Eight strictly correlated dipoles in a harmonic dot

In the continuous plane, eight dipoles have the angle-averaged density ρ of oscillator orbitals of unit length. By radial nodes and angular momentum, the occupations are 2 in (0, 0), 4 in (0, 1) and 2 in (0, 2). Pairs at distance d repel with w = 1/d³. V is the least mean repulsion of any plan, a joint distribution of the 8 positions with density ρ.

Bounds on V are rounded outwards (lower ones down, upper ones up), and percentages come from the printed numbers unless stated otherwise.

A first bound uses only ∫r²ρ = 2·1 + 4·2 + 2·3 = 16. As Σ_{i<j} d² = 8Σ|r_i|² − |Σr_i|², the mean d² of the 28 pairs is at most (2/7)·16 ≈ 4.57, and since w is falling and convex in d², V is at least 28 times w at that d²: V ≥ 2.86.

Upper bounds. The mean number N(r) within r is 1, 2, … at r = 0.657, 0.903, 1.10, 1.28, 1.46, 1.67, 1.95. Cut ρ into 1600 thin annuli of equal weight, deal them into 200 equally likely configurations, optimize each one's angles and rotate it at random. Placing dipoles at N(r) = t, 1 + t, 2 + t, … for 0 < t < 1 gives V ≤ 7.444, the zigzag t, 2 − t, 2 + t, 4 − t, 4 + t, … gives 7.279, and annealing the deal gives 7.194 (3 s).

Lower bounds. Suppose w ≥ g = u(r) + u(r′) + Σ_{l≤L} K_l(r, r′) cos lθ at all radii and mutual angles θ, where each kernel K_l is positive semidefinite. Summed over all pairs and self-pairs, its term is a sum of squared multipole moments, which average at least those of ρ (zero for l > 0). So V ≥ 7∫ρu + ½∬ρρK₀ − ½Σ∫ρK_l(r, r). A semidefinite program finds g in 18 radial splines, and interval arithmetic checks it everywhere, lowering it slightly where needed. Gaps to the best plan are relative to its repulsion:
L | unknowns | V ≥ | gap | time | g at r = r′ = 1.3
0 | 171 | 2.709 | 62% | 5 s | 0.0569
1 | 342 | 5.089 | 29% | 7 s | 0.1560 + 0.1698 cos θ
2 | 513 | 6.431 | 11% | 5 s | 0.2866 + 0.3851 cos θ + 0.1554 cos 2θ
3 | 684 | 7.017 | 2.5% | 6 s | 0.4105 + 0.5810 cos θ + 0.2970 cos 2θ + 0.1023 cos 3θ
4 | 855 | 7.152 | 0.58% | 10 s | 0.4925 + 0.7079 cos θ + 0.3994 cos 2θ + 0.1702 cos 3θ + 0.0431 cos 4θ
6 | 1197 | 7.155 | 0.54% | 12 s | 0.4950 + 0.7124 cos θ + 0.4028 cos 2θ + 0.1731 cos 3θ + 0.0455 cos 4θ + 0.0013 cos 5θ + 0.0004 cos 6θ
8 | 1539 | no gain | 0.54% | 16 s | 0.4961 + 0.7131 cos θ + 0.4036 cos 2θ + 0.1740 cos 3θ + 0.0461 cos 4θ + 0.0017 cos 5θ + 0.0003 cos 6θ + 0.0009 cos 7θ + 0.0003 cos 8θ

So 7.155 ≤ V ≤ 7.194. What follows is uncertified. In the best plan, multipole fluctuations account for 7% of the unrounded gap (l = 0), 18% (l = 1), 4% (l = 2), 3% (l = 3) and 3% (l = 4). The rest is any other l, w − g on the plan's pairs, and discretization.

The bound's derivative approximates the Kantorovich potential v = δV/δρ; a trap −v would balance the repulsion. The last three columns are averages over the best plan, for a dipole at r and for the count within r:
r | N(r) | ρ | v − v(2.4) | outward force | distance to nearest neighbour | count's variance
0.31 | 0.20 | 0.69 | 3.92 | 0.45 | 1.2 | 0.16
0.52 | 0.60 | 0.77 | 3.77 | 0.97 | 1.2 | 0.24
0.75 | 1.34 | 0.83 | 3.43 | 1.8 | 1.2 | 0.22
0.93 | 2.13 | 0.83 | 3.02 | 2.5 | 1.2 | 0.38
1.1 | 3.01 | 0.79 | 2.56 | 2.8 | 1.2 | 0.20
1.2 | 3.57 | 0.74 | 2.28 | 2.9 | 1.2 | 0.30
1.3 | 4.13 | 0.68 | 2.00 | 2.9 | 1.2 | 0.18
1.5 | 5.20 | 0.54 | 1.45 | 2.7 | 1.2 | 0.70
1.6 | 5.69 | 0.46 | 1.21 | 2.4 | 1.2 | 0.51
1.8 | 6.51 | 0.32 | 0.778 | 1.9 | 1.3 | 0.27
2.1 | 7.34 | 0.15 | 0.309 | 1.3 | 1.4 | 0.28
2.4 | 7.76 | 0.058 | 0 | 0.82 | 1.7 | 0.19

How closely the rounded series for g follow w at r = r′ = 1.3:
θ | w | L = 1 | L = 2 | L = 4 | L = 6
15° | 25.5851 | 0.3200 | 0.7932 | 1.6641 | 1.6774
30° | 3.2816 | 0.3031 | 0.6978 | 1.2837 | 1.2891
45° | 1.0152 | 0.2761 | 0.5589 | 0.8296 | 0.8299
60° | 0.4552 | 0.2409 | 0.4015 | 0.4550 | 0.4550
75° | 0.2522 | 0.1999 | 0.2517 | 0.2310 | 0.2322
90° | 0.1609 | 0.1560 | 0.1312 | 0.1362 | 0.1373
105° | 0.1139 | 0.1121 | 0.0523 | 0.1053 | 0.1057
120° | 0.0876 | 0.0711 | 0.0164 | 0.0875 | 0.0875
150° | 0.0631 | 0.0089 | 0.0308 | 0.0576 | 0.0574
180° | 0.0569 | −0.0138 | 0.0569 | 0.0569 | 0.0569

Each program's dual is a relaxed pair distribution. In any plan 8 + 2⟨Σ_{i<j} cos lθ⟩ is a mean square, but these distributions need to keep it nonnegative only for l ≤ L:
l | L = 1 | L = 2 | L = 4 | L = 6 | plan
1 | 0.1 | 0.7 | 0.02 | 0.02 | 0.2
2 | −42 | 1.5 | 2.1 | 2.1 | 1.7
3 | 26 | −32 | 1.3 | 1.3 | 1.7
4 | 47 | 37 | 0.6 | 0.6 | 0.4
5 | −18 | 13 | 0.9 | 2.9 | 4
6 | −17 | 34 | 25 | 24 | 25

Some of the plan's configurations, as radii and angles from the outermost, with their repulsion before rounding:
2.5 at 0°, 2.2 at 73°, 1.3 at 252°, 1.3 at 183°, 1.1 at 319°, 1.1 at 116°, 0.95 at 35°, 0.22 at 224°: repulsion 6.91
2.2 at 0°, 1.8 at 71°, 1.5 at 249°, 1.4 at 181°, 1.2 at 312°, 1.0 at 118°, 0.83 at 28°, 0.38 at 230°: repulsion 7.22
2.1 at 0°, 1.8 at 71°, 1.6 at 249°, 1.4 at 181°, 1.1 at 310°, 0.98 at 120°, 0.77 at 27°, 0.48 at 228°: repulsion 7.23
2.0 at 0°, 1.7 at 110°, 1.7 at 289°, 1.5 at 180°, 1.1 at 52°, 0.97 at 238°, 0.72 at 333°, 0.56 at 134°: repulsion 7.23
1.8 at 0°, 1.8 at 109°, 1.7 at 288°, 1.6 at 180°, 1.1 at 54°, 0.99 at 235°, 0.65 at 329°, 0.63 at 139°: repulsion 7.26